Effective mass along ∇x from the ground state's density, in an orthorhombic lattice with space group Pbca

In the infinite continuum, H = −∇² + (∇²√ρ)/√ρ has ground state √ρ, where

ρ = 1 + 0.7 C₁ − 0.35 C₂ − 0.5 C₃
C₁ = cos x cos y cos z
C₂ = sin x sin 2z
C₃ = sin 2x sin y

The coordinates are the phases of the reciprocal basis vectors, in which ∇² = ∂x² + 1.5∂y² + 0.5∂z². For small k along ∇x the lowest band is φ|k|². Bound φ = m/m*, which is also a mean-field condensate's superfluid fraction at this density.

Bounds are rounded outwards (lower ones down, upper ones up). Percentages come from the printed numbers.

For periodic u, the state √ρ exp(iκ(x + u)) has energy κ²J, where J = ⟨ρ|∇(x + u)|²⟩ is a mean over the cell. The best u is exact to order κ², so φ = min J. Subdividing the cell proves 0.12 ≤ ρ ≤ 1.88, so φ ≥ 0.12. By Cauchy–Schwarz, any conserved current also gives a lower bound. A uniform one gives φ ≥ 1/⟨1/ρ⟩ ≥ 0.79, and straight streamlines (Leggett) the mean of each line's harmonic mean, φ ≥ 0.80. At fixed x, ρ averages to 1, so no u(x) improves on φ ≤ 1.

Any u has a residual r = ∇·ρ∇(x + u), and correcting it would lower J by exactly ⟨r (−∇·ρ∇)⁻¹ r⟩. Replacing ρ there by its extremes puts the minimum between J − R/0.12 and J − R/1.88, where R = ⟨r (−∇²)⁻¹ r⟩. These 18 waves are needed, with −∇²f = tf:

wave | t | mean square
f₁ = sin x cos y cos z | 3 | 1/8
f₂ = cos x sin 2z | 3 | 1/4
f₃ = cos 2x sin y | 5.5 | 1/4
f₄ = cos y sin z | 2 | 1/4
f₅ = sin 2x | 4 | 1/2
f₆ = sin x sin y sin 2z | 4.5 | 1/8
f₇ = cos 2x cos y sin z | 6 | 1/8
f₈ = sin 2x cos 2z | 6 | 1/4
f₉ = cos y sin 3z | 6 | 1/4
f₁₀ = cos x sin 2y cos z | 7.5 | 1/8
f₁₁ = sin 2x cos 2y | 10 | 1/4
f₁₂ = cos 2x cos y sin 3z | 10 | 1/8
f₁₃ = sin 2x cos 2y cos 2z | 12 | 1/8
f₁₄ = sin 2x cos 4z | 12 | 1/4
f₁₅ = sin 3x sin y sin 2z | 12.5 | 1/8
f₁₆ = cos 3x sin 2y cos z | 15.5 | 1/8
f₁₇ = sin 4x | 16 | 1/2
f₁₈ = sin 4x cos 2y | 22 | 1/4

∇x·∇C₁ = −f₁, ∇x·∇C₂ = f₂ and ∇x·∇C₃ = 2 f₃. So u = 0 has r = −0.7 f₁ − 0.35 f₂ − f₃ and R = 0.7²×(1/8)/3 + 0.35²×(1/4)/3 + 1²×(1/4)/5.5 ≈ 0.07608, giving 0.366 ≤ φ ≤ 0.960, which gains nothing from below. Next vary u in f₁, f₂ and f₃.

−∇·(C₁∇f₁) = (1/4) f₅ + (3/8) f₈ + (5/8) f₁₁ + (3/4) f₁₃
−∇·(C₂∇f₁) = (1/4) f₄ − (3/4) f₇ + (3/4) f₉ − (5/4) f₁₂
−∇·(C₃∇f₁) = (5/8) f₁₀ − (13/8) f₁₆
−∇·(C₁∇f₂) = (1/4) f₄ + (3/4) f₇ + (3/4) f₉ + (5/4) f₁₂
−∇·(C₂∇f₂) = (1/2) f₅ − (3/2) f₁₄
−∇·(C₃∇f₂) = (1/2) f₆ + (5/2) f₁₅
−∇·(C₁∇f₃) = (5/4) f₁₀ + (9/4) f₁₆
−∇·(C₂∇f₃) = −(7/4) f₆ + (15/4) f₁₅
−∇·(C₃∇f₃) = 2 f₁₇ − (11/4) f₁₈

With coefficients c₁, c₂ and c₃, J = 1 + 0.175 c₁ + 0.175 c₂ + 0.5 c₃ + 0.375 c₁² + 0.75 c₂² + 1.375 c₃². Near its minimum, u = −0.23 f₁ − 0.12 f₂ − 0.18 f₃ has J ≈ 0.9239 and
r = −0.01 f₁ + 0.01 f₂ − 0.01 f₃ + 0.000875 f₄ + 0.01925 f₅ + 0.08025 f₆ + 0.123375 f₇ + 0.060375 f₈ + 0.002625 f₉ + 0.085625 f₁₀ + 0.100625 f₁₁ + 0.205625 f₁₂ + 0.12075 f₁₃ + 0.063 f₁₄ − 0.38625 f₁₅ + 0.470375 f₁₆ − 0.18 f₁₇ + 0.2475 f₁₈.
Then R ≈ 0.00683 (its largest parts being 26% from f₁₆, 22% from f₁₅ and 15% from f₁₇), so 0.866 ≤ φ ≤ 0.921. The best u has the symmetry of ∇x·∇ρ, and all such waves up to a cutoff give:

symmetrized waves in u | J ≤ | φ ≥ | φ ≤ | width/(1 − φ) | time
8 with t ≤ 5.5 | 0.924 | 0.867 | 0.921 | 63% | 0.8 ms
19 with t ≤ 10 | 0.923 | 0.875 | 0.920 | 53% | 0.8 ms
42 with t ≤ 17 | 0.917 | 0.903 | 0.917 | 16% | 1 ms
94 with t ≤ 28.5 | 0.9154 | 0.9108 | 0.9151 | 5.0% | 5 ms
211 with t ≤ 49.5 | 0.91474 | 0.91367 | 0.91467 | 1.2% | 12 ms
461 with t ≤ 82.5 | 0.91456 | 0.91439 | 0.91455 | 0.19% | 24 ms

So 1.09343 ≤ m*/m ≤ 1.09363. Second order in ρ − 1 gives 1 − 0.07608, which is provably too high, by about 11% of 1 − φ. Along ∇y, φ lies in [0.9464, 0.9465], so that direction is lighter. Along ∇z, φ lies in [0.9668, 0.9669], so that direction is lighter.

Changing the modulation gives:

ρ | second order | certified φ
1 + 0.35 C₁ − 0.175 C₂ − 0.25 C₃ | 0.9810 | [0.9805, 0.9806]
1 − 0.35 C₂ − 0.5 C₃ | 0.9443 | [0.9399, 0.9400]
1 + 0.7 C₁ − 0.5 C₃ | 0.9341 | [0.9285, 0.9286]
1 + 0.7 C₁ − 0.35 C₂ | 0.9694 | [0.9675, 0.9676]